Certified correlations of a spin-(5/2, ½, ½) Heisenberg strip with three sites and one square per cell

Each cell n ∈ ℤ has spins aₙ, bₙ and cₙ of lengths 5/2, ½ and ½ (ħ = 1), and

H = Σₙ [aₙ·bₙ + cₙ·aₙ₊₁ + aₙ·aₙ₊₁ + 0.25 bₙ·cₙ].

Bound the mean of O = aₙ·bₙ, averaged over n, in every ground state, and then other correlations.

Bounds, including those on probabilities, are rounded outwards (lower ones down, upper ones up). Widths and probabilities come from the printed bounds.

The spectrum of O runs from −1.75 to 1.25. A matrix-product state of bond dimension χ = 48 has energy at most U = −9.9954 per cell. A ground state of H is a trial state for H + tΣₙO, so if that operator's energy is at least L(t), then t⟨O⟩ ≥ L(t) − U.

For t = −1, that operator is the sum of the translates of

K = c₁·a₂ + a₁·a₂ + 0.25 b₁·c₁.

For total spin 0, with a₁ + b₁ of length 2 or 3, the matrix is [[−239/24, 5√35/48], [5√35/48, −43/6]]. The lowest sectors of K begin at −10.0883 for total spin 0, −9.976 for 1 and −8.473 for 2. So ⟨O⟩ ≤ (−10.089 + 9.9954)/(−1) ≤ 0.094.

Averaged over translations, any state's density matrix on the consecutive sites a₁, b₁, c₁, a₂, b₂, c₂, a₃, b₃ (written a₁…b₃) has equal marginals on its first and last five spins. Minimizing the energy over all such matrices, at round values of t picked with hindsight from the optimization below, gives:

t | L(t) | ⟨O⟩
−2 | −9.915 | ≤ −0.040
−1 | −8.922 | ≤ −1.073
−0.5 | −9.586 | ≤ −0.818
10 | −27.479 | ≥ −1.749
20 | −44.942 | ≥ −1.748
50 | −97.417 | ≥ −1.749

With t optimized for each side, and shown rounded, the interval closes as follows. Each row rests on separate certificates, which are not printed. At infinite t, H drops out, which leaves a bound on O alone, such as an end of its spectrum. Widths are fractions of the operator's spectral range.

best cluster tried of each length, by L(0) | L(0) | best t (lower, upper) | ⟨O⟩ | width | time
a₁…a₂ | −11.774 | ∞, −1.053 | −1.75 to 0.008 | 59% | 0.1 s
a₁…b₂ | −11.334 | ∞, −1.053 | −1.75 to 0.008 | 59% | 0.2 s
a₁…c₂ | −11.334 | ∞, −1.0643 | −1.75 to 0.007 | 59% | 0.2 s
a₁…a₃ | −10.347 | ∞, −0.9789 | −1.75 to −1.074 | 23% | 1 s
a₁…b₃ | −10.342 | 17, −0.972 | −1.748 to −1.077 | 22% | 4 s

Without any U, a₁…b₃ allows −1.75 to 1.25; with U = −8.812 (χ = 1), −1.75 to 0.086; with U = −9.715 (χ = 2), −1.75 to −0.793; with U = −9.911 (χ = 4), −1.75 to −0.991.

The same method bounds other means. The last two columns, from the density matrix that gives L(0) and from the trial state, are uncertified.

operator | spectral range | proved on a₁…b₃ | width | at L(0) | trial state
aₙ·bₙ | 3 | −1.748 to −1.077 | 22% | −1.559 | −1.543
aₙ·aₙ₊₁ | 15 | −7.404 to −6.496 | 6.1% | −7.140 | −6.841
bₙ·cₙ | 1 | −0.519 to −0.041 | 48% | −0.286 | −0.273
aₙ·cₙ | 3 | 0.852 to 1.25 | 13% | 1.232 | 1.194
cₙ·bₙ₊₁ | 1 | 0.116 to 0.25 | 13% | 0.250 | 0.249
bₙ·bₙ₊₁ | 1 | −0.435 to 0.021 | 46% | −0.263 | −0.248
aₙ·bₙ₊₁ | 3 | 0.841 to 1.25 | 14% | 1.231 | 1.182
bₙ·cₙ₊₁ | 1 | 0.076 to 0.25 | 17% | 0.242 | 0.217
aₙ·cₙ₊₁ | 3 | −1.658 to −0.451 | 40% | −1.336 | −1.106

These averages over n have consequences. The spins aₙ and bₙ add up to 2 with mean probability 77.5 to 99.94%. The spins aₙ and aₙ₊₁ are entangled for at least some n, as −6.496 < −6.25, the limit for separable states. The sign of ⟨bₙ·bₙ₊₁⟩ stays open.